Uncertainty principles compared for a cubic-plus-quartic potential in three dimensions

(a) A particle in three dimensions has H = −∇² + V with V = r⁴/4 + r³ (ħ²/2m = 1). E₀ is its lowest energy. Find which inequalities for the kinetic energy T bound E₀, and how well.
(b) E₀ is its lowest energy with angular momentum ℓ = 2. The rest is as in (a).
(c) E₀ is its lowest energy with angular momentum ℓ = 3. The rest is as in (a).

Bounds are rounded outwards (lower ones down, upper ones up). Gaps and percentages come from the rounded numbers as printed.

(a) The ground state has no node, so work among radial states. Here ∇²ψ = ψ″ + 2ψ′/r, with weight r².

The radial field r^q has divergence (q + 2)r^(q − 1), so Cauchy–Schwarz gives 4T⟨r^(2q)⟩ ≥ (q + 2)²⟨r^(q − 1)⟩². The power means ⟨r^k⟩^(1/k) grow with k.

Hardy, q = −1. T ≥ (1/4)⟨1/r²⟩, so H ≥ U = r⁴/4 + r³ + 1/(4r²), and
  r²(U − 8/9) = r⁶/4 + r⁵ − 8r²/9 + 1/4 = (r − 2/3)²(r⁴/4 + 4r³/3 + 5r²/3 + 44r/27 + 44/81) + 25/2916 ≥ 0
gives E₀ ≥ 8/9 > 0.888.

Coulomb, q = 0. With s = 1/⟨1/r⟩, T ≥ 1/s², while ⟨r⁴⟩ ≥ s⁴ and ⟨r³⟩ ≥ s³. So ⟨H⟩ ≥ F = s⁴/4 + s³ + 1/s², and
  s²(F − 21/10) = s⁶/4 + s⁵ − 21s²/10 + 1 = (s − 7/8)²(s⁴/4 + 23s³/16 + 595s²/256 + 1519s/512 + 64/49) + 25257s²/4014080 + 3271s/229376 ≥ 0
gives E₀ ≥ 21/10 = 2.1.

Heisenberg, q = 1. With s = √⟨r²⟩, T ≥ 9/(4s²), while ⟨r⁴⟩ ≥ s⁴ and ⟨r³⟩ ≥ s³. So ⟨H⟩ ≥ F = s⁴/4 + s³ + 9/(4s²), and
  s²(F − 52/15) = s⁶/4 + s⁵ − 52s²/15 + 9/4 = s(s − 1)²(s³/4 + 3s²/2 + 11s/4 + 4) + (16/9)(s − 9/8)² + s²/180 ≥ 0
gives E₀ ≥ 52/15 > 3.466.

Upper bound. The mean energy of any trial state is at least E₀. The state ψ = e^(−a²r²/2) has ⟨rⁿ⁺²⟩/⟨rⁿ⟩ = (n + 3)/(2a²) and ⟨r⟩ = 2/(√π·a), and kinetic energy 3a²/2. So ⟨H⟩ = 3a²/2 + 15/(16a⁴) + 4/(√π·a³), which has a minimum near a = 1.27, and a = 5/4 gives E₀ ≤ 75/32 + 48/125 + 256/(125√π) < 3.884.

So 3.466 ≤ E₀ ≤ 3.884, a gap of 11% of the zero-point energy. Numerically (uncertified) E₀ ≈ 3.8601. On the same scale the lower bounds 0.888, 2.100 and 3.466 miss it by 77%, 46% and 10%, and the upper by 0.62%.

(b) Writing ψ = r²Yf(r), with Y a spherical harmonic, makes f a radial function in 7 dimensions, with ∇²f = f″ + 6f′/r and weight r⁶.

The radial field r^q has divergence (q + 6)r^(q − 1), so Cauchy–Schwarz gives 4T⟨r^(2q)⟩ ≥ (q + 6)²⟨r^(q − 1)⟩².

Hardy, q = −1. T ≥ (25/4)⟨1/r²⟩, so H ≥ U = r⁴/4 + r³ + 25/(4r²), and
  r²(U − 1661/256) = r⁶/4 + r⁵ − 1661r²/256 + 25/4 = (r − 5/4)²(r⁴/4 + 13r³/8 + 235r²/64 + 425r/64 + 947/256) + (693/1024)(r − 5/6)² ≥ 0
gives E₀ ≥ 1661/256 > 6.488.

Coulomb, q = 0. With s = 1/⟨1/r⟩, T ≥ 9/s², while ⟨r⁴⟩ ≥ s⁴ and ⟨r³⟩ ≥ s³. So ⟨H⟩ ≥ F = s⁴/4 + s³ + 9/s², and
  s²(F − 65/8) = s⁶/4 + s⁵ − 65s²/8 + 9 = (s − 4/3)²(s⁴/4 + 5s³/3 + 1017s²/256 + 243s/32 + 81/16) + 7s⁴/256 + s³/27 ≥ 0
gives E₀ ≥ 65/8 = 8.125.

Heisenberg, q = 1. With s = √⟨r²⟩, T ≥ 49/(4s²), while ⟨r⁴⟩ ≥ s⁴ and ⟨r³⟩ ≥ s³. So ⟨H⟩ ≥ F = s⁴/4 + s³ + 49/(4s²), and
  s²(F − 159/16) = s⁶/4 + s⁵ − 159s²/16 + 49/4 = (s − 7/5)²(s⁴/4 + 17s³/10 + 427s²/100 + 1078s/125 + 8901/2500) + (22801/10000)(s − 1148/755)² ≥ 0
gives E₀ ≥ 159/16 > 9.937.

Upper bound. The state f = e^(−a²r²/2) has ⟨rⁿ⁺²⟩/⟨rⁿ⟩ = (n + 7)/(2a²) and ⟨r⟩ = 16/(5√π·a), and kinetic energy 7a²/2. So ⟨H⟩ = 7a²/2 + 63/(16a⁴) + 64/(5√π·a³), which has a minimum near a = 1.37, and a = 11/8 gives E₀ ≤ 847/128 + 16128/14641 + 32768/(6655√π) < 10.497.

So 9.937 ≤ E₀ ≤ 10.497, a gap of 5.4% of the height above the bottom of the well. Numerically (uncertified) E₀ ≈ 10.4605. On the same scale the lower bounds 6.488, 8.125 and 9.937 miss it by 38%, 22% and 5.0%, and the upper by 0.35%.

(c) Writing ψ = r³Yf(r), with Y a spherical harmonic, makes f a radial function in 9 dimensions, with ∇²f = f″ + 8f′/r and weight r⁸.

The radial field r^q has divergence (q + 8)r^(q − 1), so Cauchy–Schwarz gives 4T⟨r^(2q)⟩ ≥ (q + 8)²⟨r^(q − 1)⟩².

Hardy, q = −1. T ≥ (49/4)⟨1/r²⟩, so H ≥ U = r⁴/4 + r³ + 49/(4r²), and
  r²(U − 159/16) = r⁶/4 + r⁵ − 159r²/16 + 49/4 = (r − 7/5)²(r⁴/4 + 17r³/10 + 427r²/100 + 1078r/125 + 8901/2500) + (22801/10000)(r − 1148/755)² ≥ 0
gives E₀ ≥ 159/16 > 9.93.

Coulomb, q = 0. With s = 1/⟨1/r⟩, T ≥ 16/s², while ⟨r⁴⟩ ≥ s⁴ and ⟨r³⟩ ≥ s³. So ⟨H⟩ ≥ F = s⁴/4 + s³ + 16/s², and
  s²(F − 35/3) = s⁶/4 + s⁵ − 35s²/3 + 16 = (s − 3/2)²(s⁴/4 + 7s³/4 + 75s²/16 + 81s/8 + 799/192) + 4(s − 659/512)² + 663/65536 ≥ 0
gives E₀ ≥ 35/3 > 11.66.

Heisenberg, q = 1. With s = √⟨r²⟩, T ≥ 81/(4s²), while ⟨r⁴⟩ ≥ s⁴ and ⟨r³⟩ ≥ s³. So ⟨H⟩ ≥ F = s⁴/4 + s³ + 81/(4s²), and
  s²(F − 67/5) = s⁶/4 + s⁵ − 67s²/5 + 81/4 = s(s − 3/2)²(s³/4 + 7s²/4 + 75s/16 + 81/8) + (6561/1024)(s − 16/9)² + 107s²/5120 ≥ 0
gives E₀ ≥ 67/5 = 13.4.

Upper bound. The state f = e^(−a²r²/2) has ⟨rⁿ⁺²⟩/⟨rⁿ⟩ = (n + 9)/(2a²) and ⟨r⟩ = 128/(35√π·a), and kinetic energy 9a²/2. So ⟨H⟩ = 9a²/2 + 99/(16a⁴) + 128/(7√π·a³), which has a minimum near a = 1.40, and a = 11/8 gives E₀ ≤ 1089/128 + 2304/1331 + 65536/(9317√π) < 14.21.

So 13.40 ≤ E₀ ≤ 14.21, a gap of 5.7% of the height above the bottom of the well. Numerically (uncertified) E₀ ≈ 14.151. On the same scale the lower bounds 9.93, 11.66 and 13.40 miss it by 30%, 18% and 5.3%, and the upper by 0.42%.